Is there a gap in a four-state chain with the moves 01 ↔ 10, 11 ↔ 20, 12 ↔ 22 and 13 ↔ 23?

Each site of an infinite chain has the states |0⟩, |1⟩, |2⟩, |3⟩, and H = Σhᵢ, where hᵢ acts on 2 consecutive sites as P₁ + P₂ + P₃ + P₄ + P₅, with orthogonal projectors on
P₁: 3|01⟩ − 2|10⟩
P₂: |11⟩ − |20⟩
P₃: 3|12⟩ − 2|22⟩
P₄: 2|13⟩ − |23⟩
P₅: |32⟩
Bound Δ, the infimum of the positive spectrum over all finite defects and domain walls between zero-energy states.

All bounds are rounded outwards (lower ones down, upper ones up).

The moves conserve the count N(3). Up to period 3, the repeating patterns on which no term acts are 0, 3, 03, 003 and 033.

Upper bounds. H maps a finite defect in such patterns only to other shapes and positions of it, and any positive level among these is at least Δ (z is the Bloch phase per step, tried at ±1). A search of hundreds of defects for low levels gave these examples:
- …333 1 333… and …333 2 333… form a closed class, which stays in place. On it 5H = [[4,−2], [−2,6]]. Here the lowest level is (5 − √5)/5 ≤ 0.5528.
- …000 1 000… only hops, in steps of 1. On it 13H = 13 − 6z − 6z⁻¹. At z = 1 this is 1/13.
- …333 011 333… belongs to a closed class of 9 shapes, which stays in place. Here the lowest level is at most 0.01966.

On 3 sites, h₁+h₂ splits the strings on which it acts into connected classes. Those with the lowest nonzero levels are:
011 020 101 110 200: [[31,−13,−12,0,0], [−13,13,0,0,0], [−12,0,26,−12,0], [0,0,−12,21,−13], [0,0,0,−13,13]]/26, characteristic polynomial x(338x⁴ − 1352x³ + 1787x² − 870x + 115), eigenvalues 0, 0.207, 0.709, 1.29, 1.79
013 023 103: [[97,−26,−30], [−26,13,0], [−30,0,20]]/65, characteristic polynomial x(65x² − 130x + 29), eigenvalues 0, (65 − 6√65)/65, (65 + 6√65)/65
111 120 201 210 211 220: [[26,−13,−13,0,0,0], [−13,31,0,0,0,−12], [−13,0,31,−12,0,0], [0,0,−12,8,0,0], [0,0,0,0,13,−13], [0,−12,0,0,−13,21]]/26, characteristic polynomial x(2x − 1)(x − 1)(2x − 3)(13x² − 26x + 2), eigenvalues 0, (13 − √143)/13, 1/2, 1, 3/2, …
112 122 202 212 222: [[31,−12,−13,0,0], [−12,26,0,0,−12], [−13,0,13,0,0], [0,0,0,18,−12], [0,−12,0,−12,16]]/26, characteristic polynomial x(4394x⁴ − 17576x³ + 23491x² − 11830x + 1665), eigenvalues 0, 0.226, 0.766, 1.23, 1.77
113 123 203 213 223: [[169,−52,−65,0,0], [−52,116,0,0,−60], [−65,0,65,0,0], [0,0,0,104,−52], [0,−60,0,−52,66]]/130, characteristic polynomial x(325x⁴ − 1300x³ + 1755x² − 910x + 138), eigenvalues 0, 0.255, 0.790, 1.21, 1.75

Lower bounds. Let εₘ be the least nonzero level of m consecutive terms with open ends. Terms more than 1 apart commute, so their products are ≥ 0, and ‖h‖ ≤ 1. Squaring the block and adding its translates, as Knabe did, then gives Δ ≥ (mεₘ − 1)/(m − 1), which no length below makes positive. A semidefinite program also looks for a γ for which H² − γH splits into positive m-term pieces and positive distant products, so Δ ≥ γ.
m | largest matrix | εₘ ≥ | in the class of | unknowns in the program | γ | seconds
2 | 6 | 0.0801 | 111 | 5 | fails (≈ −0.73) | 0.03
3 | 31 | 0.0120 | 0111 | 74 | fails (≈ −0.24) | 0.1
4 | 115 | 0.000114 | 00111 | 984 | fails (≈ −0.060) | 1
5 | 378 | 0.00009 | 001113 | – | not run | 0.5

So Δ ≤ 0.01966, and none of these lower bounds is positive.